Is there a gap in a four-state chain with the moves 01 ↔ 32, 13 ↔ 33, 21 ↔ 31 and 23 ↔ 30?

Each site of an infinite chain has the states |0⟩, |1⟩, |2⟩, |3⟩, and H = Σhᵢ, where hᵢ acts on 2 consecutive sites as P₁ + P₂ + P₃ + P₄ + P₅, with orthogonal projectors on
P₁: 3|01⟩ − |32⟩
P₂: |13⟩ − |33⟩
P₃: |21⟩ − 2|31⟩
P₄: 3|23⟩ − |30⟩
P₅: |03⟩
Bound Δ, the infimum of the positive spectrum over all finite defects and domain walls between zero-energy states.

All bounds are rounded outwards (lower ones down, upper ones up). The percentage width comes from the printed bounds, as does the percentage after “at least”, which is rounded down.

Up to period 3, the repeating patterns on which no term acts are 0, 1, 2, 02, 002 and 022.

Upper bounds. H maps a finite defect in such patterns only to other shapes and positions of it, and any positive level among these is at least Δ (z is the Bloch phase per step, tried at ±1). A search of hundreds of defects for low levels gave these examples:
- …000 1 000… and …000 32 000… form a closed class, which stays in place. On it 10H = [[9,−3], [−3,11]]. Here the lowest level is (10 − √10)/10 ≤ 0.6838.
- …222 3 000… only hops, in steps of 1. On it 10H = 10 − 3z − 3z⁻¹. At z = 1 this is 2/5.
- …000 2 111… and …000 3 111… form a closed class, which stays in place. On it 5H = [[1,−2], [−2,9]]. Here the lowest level is (5 − 2√5)/5 ≤ 0.1056.
- …111 0 111… reaches more than 1000 shapes. Keeping 3, 10, 40, 200, 1000 of them, always adding the narrowest neighbour (widths up to 2, 3, 4, 5, 6), and minimizing ⟨H²⟩/⟨H⟩, which ignores zero modes, gives Δ ≤ 0.782, 0.0706, 0.0539, 0.0455, 0.0428, the last at z = −1.

On 3 sites, h₁+h₂ splits the strings on which it acts into connected classes. Those with the lowest nonzero levels are:
011 121 131 321 331: [[9,0,0,−3,0], [0,2,−4,0,0], [0,−4,13,0,−5], [−3,0,0,3,−4], [0,0,−5,−4,13]]/10, characteristic polynomial x(250x⁴ − 1000x³ + 1295x² − 590x + 47), eigenvalues 0, 0.0999, 0.901, 1.10, 1.90
013 033 123 130 323 330: [[14,−5,0,0,−3,0], [−5,15,0,0,0,0], [0,0,9,−3,0,0], [0,0,−3,6,0,−5], [−3,0,0,0,10,−3], [0,0,0,−5,−3,6]]/10, characteristic polynomial 4000x⁶ − 24000x⁵ + 55440x⁴ − 61760x³ + 33218x² − 6916x + 9, eigenvalues 0.00131, 0.647, 0.865, 1.13, …
101 132 221 231 301 332: [[9,−3,0,0,0,0], [−3,6,0,0,0,−5], [0,0,2,−4,0,0], [0,0,−4,17,−3,0], [0,0,0,−3,10,−3], [0,−5,0,0,−3,6]]/10, characteristic polynomial x(x − 1)(2000x⁴ − 8000x³ + 10180x² − 4360x + 333), eigenvalues 0, 0.0965, 0.694, 1, 1.31, …
113 133 213 233 303 313 333: [[5,−5,0,0,0,0,0], [−5,10,0,0,0,0,−5], [0,0,7,−5,0,−4,0], [0,0,−5,14,−3,0,0], [0,0,0,−3,11,0,0], [0,0,−4,0,0,13,−5], [0,−5,0,0,0,−5,10]]/10, characteristic polynomial (x − 1)(200x⁶ − 1200x⁵ + 2690x⁴ − 2760x³ + 1271x² − 222x + 9), eigenvalues 0.0569, 0.269, 0.645, 1, …

Lower bounds. Let εₘ be the least nonzero level of m consecutive terms with open ends. Terms more than 1 apart commute, so their products are ≥ 0, and ‖h‖ ≤ 1. Squaring the block and adding its translates, as Knabe did, then gives Δ ≥ (mεₘ − 1)/(m − 1), which no length below makes positive. More flexibly, a semidefinite program makes Σᵢⱼhᵢhⱼ/(m − |i − j|) − γΣhᵢ/m + Y⊗1 − 1⊗Y ≥ 0 on the block, where Y acts on the excited states of m − 1 terms, within each class of strings that they connect. Over all translates Y cancels and only distant products are missing, so H² ≥ γH and Δ ≥ γ.
m | largest matrix | εₘ ≥ | in the class of | unknowns in Y | γ | seconds
2 | 7 | 0.00130 | 013 | 5 | fails (≈ −0.82) | 0.03
3 | 49 | 0.00132 | 0101 | 97 | fails (≈ −0.075) | 0.1
4 | 238 | 0.00132 | 00013 | 2052 | 0.0370 | 8

What mattered at m = 4. Each version of that inequality is limited by a worst block state (uncertified), whose products at distance 0, 1, … add up to about the best γ, in units of its energy. With Y = 0 it has 48, 51, 1, ≈0% of its energy on successive terms (averaged over degenerate states), whereas Y forces equal shares.
version | % of its energy in the leading parts of h | products by distance | γ
Y = 0 | P₂: 48, P₁: 26, P₅: 23, P₄: 3, the rest: <1 | 1.000, −1.348, 0.030, ≈0 | none
no products beyond distance 1 | P₂: 76, P₃: 17, P₄: 5, P₁: 1, the rest: 1 | 1.000, −1.188 | none
full | P₂: 76, P₃: 23, P₄: 1, the rest: <1 | 1.0000, −1.0804, 0.1124, 0.0051 | 0.0370

So 0.0370 ≤ Δ ≤ 0.0428, a width of 14% of the upper bound. The level ε₄ ≤ 0.00133, with 47, 51, 2, ≈0% of its energy on successive terms (averaged over its degenerate states), lies at least 96% below Δ: the ends put it inside the bulk gap.